Anisotropic two-photon Rabi model with a Kerr term: second level of a sector

A doublet (σz = ±1, σ₊ = σ₋† = |↑⟩⟨↓|) couples to an untruncated oscillator a. In units of a's quantum,
H = a†a + σz + 0.5a†²a² + 0.1(a²σ₊ + a†²σ₋) + 0.4(a†²σ₊ + a²σ₋).
Enclose the second-lowest eigenvalue E among the states that H connects to |0,↑⟩ (no quanta).

Bounds are rounded outwards (lower ones down, upper ones up). Gaps and percentage errors come from the printed numbers.

a²σ₋ annihilates |0,↑⟩, and a†²σ₋ and a†²σ₊ alternately generate |0,↑⟩, |2,↓⟩, |4,↑⟩, |6,↓⟩, |8,↑⟩, …. In this chain d(n) = ⟨n|H|n⟩ and β(n) = ⟨n−1|H|n⟩², counting sites from 0.
|4j,↑⟩: d(2j) = 4j + 1 + 0.5(4j)(4j−1) = 8j² + 2j + 1, β(2j) = 0.16(4j)(4j−1).
|4j+2,↓⟩: d(2j+1) = (4j+2) − 1 + 0.5(4j+2)(4j+1) = 8j² + 10j + 2, β(2j+1) = 0.01(4j+2)(4j+1).
Thus d = 1, 2, 11, 20, 37, 54, 79, 104, … and β = 0, 0.02, 1.92, 0.3, 8.96, 0.9, 21.12, 1.82, ….

For any weight q > 0, a link can lower the energy by at most qψ(n)² + (β/q)ψ(n−1)², by a completed square. So H ≥ diag R, with R(n) = d(n) − q(n) − β(n+1)/q(n+1) and q(0) = 0. For the tail, q(2j) = 2(4j) and q(2j+1) = 2(4j+2) give
R(2j) = 8j² + 2j + 1 − 2(4j) − 0.005(4j+1) = 8j² − 6.02j + 0.995,
R(2j+1) = 8j² + 10j + 2 − 2(4j+2) − 0.08(4j+3) = 8j² + 1.68j − 2.24.
Beyond site 4, R(n) ≥ R(5) = 33.12 ≥ x = 1.814, so there the pivots of H − x, eliminated inwards by p(n) = d(n) − x − β(n+1)/p(n+1), are at least q(n). From q(5) = 20, rounding down:
p(4): 35.186 − 0.9/20 → 35.141
p(3): 18.186 − 8.96/35.141 → 17.931
p(2): 9.186 − 0.3/17.931 → 9.169
p(1): 0.186 − 1.92/9.169 → −0.024
p(0): −0.814 + 0.02/0.024 → 0.019
With one negative pivot, Sylvester's law of inertia allows at most one level below x, so E ≥ 1.814.

Cutting the chain after site 4 can only raise each level (Ritz). At x = 1.816, rounding up:
p(4): 35.184 → 35.184
p(3): 18.184 − 8.96/35.184 → 17.93
p(2): 9.184 − 0.3/17.93 → 9.168
p(1): 0.184 − 1.92/9.168 → −0.025
p(0): −0.816 + 0.02/0.025 → −0.016
Two are negative, so E < 1.816.

Likewise, with more digits and enough sites to converge, for levels 1 to 3:
level | uncoupled | lower | upper
1 | 1 | 0.9759 | 0.9760
2 | 2 | 1.8151 | 1.8152
3 | 11 | 11.1739 | 11.1740
Levels 1 and 2 stay at least 0.839 apart.

Levels 1 to 3 have the mean spacing D ≈ 5.10. Each row is a separate certificate, whose pivots keep more digits than the worked ones.
last site kept | lower (pivots) | upper (chain cut there) | gap/D | time
1 | 1.78 | 2.02 | 0.047 | 2 ms
2 | 1.81493 | 1.81548 | 1.1e-4 | 4 ms
3 | 1.815109 | 1.815121 | 2.4e-6 | 5 ms
4 | 1.8151157885 | 1.8151157952 | 1.3e-9 | 4 ms

The uncertified eigenvector's largest weights are 94.97% on |2,↓⟩, 2.86% on |0,↑⟩ and 2.17% on |4,↑⟩, with ⟨a†a⟩ ≈ 1.99 and ⟨σz⟩ ≈ −0.899. Second-order perturbation theory about site 1 gives 2 + 0.02/1 − 1.92/9 ≈ 1.8067, which is too low by 0.17% of D.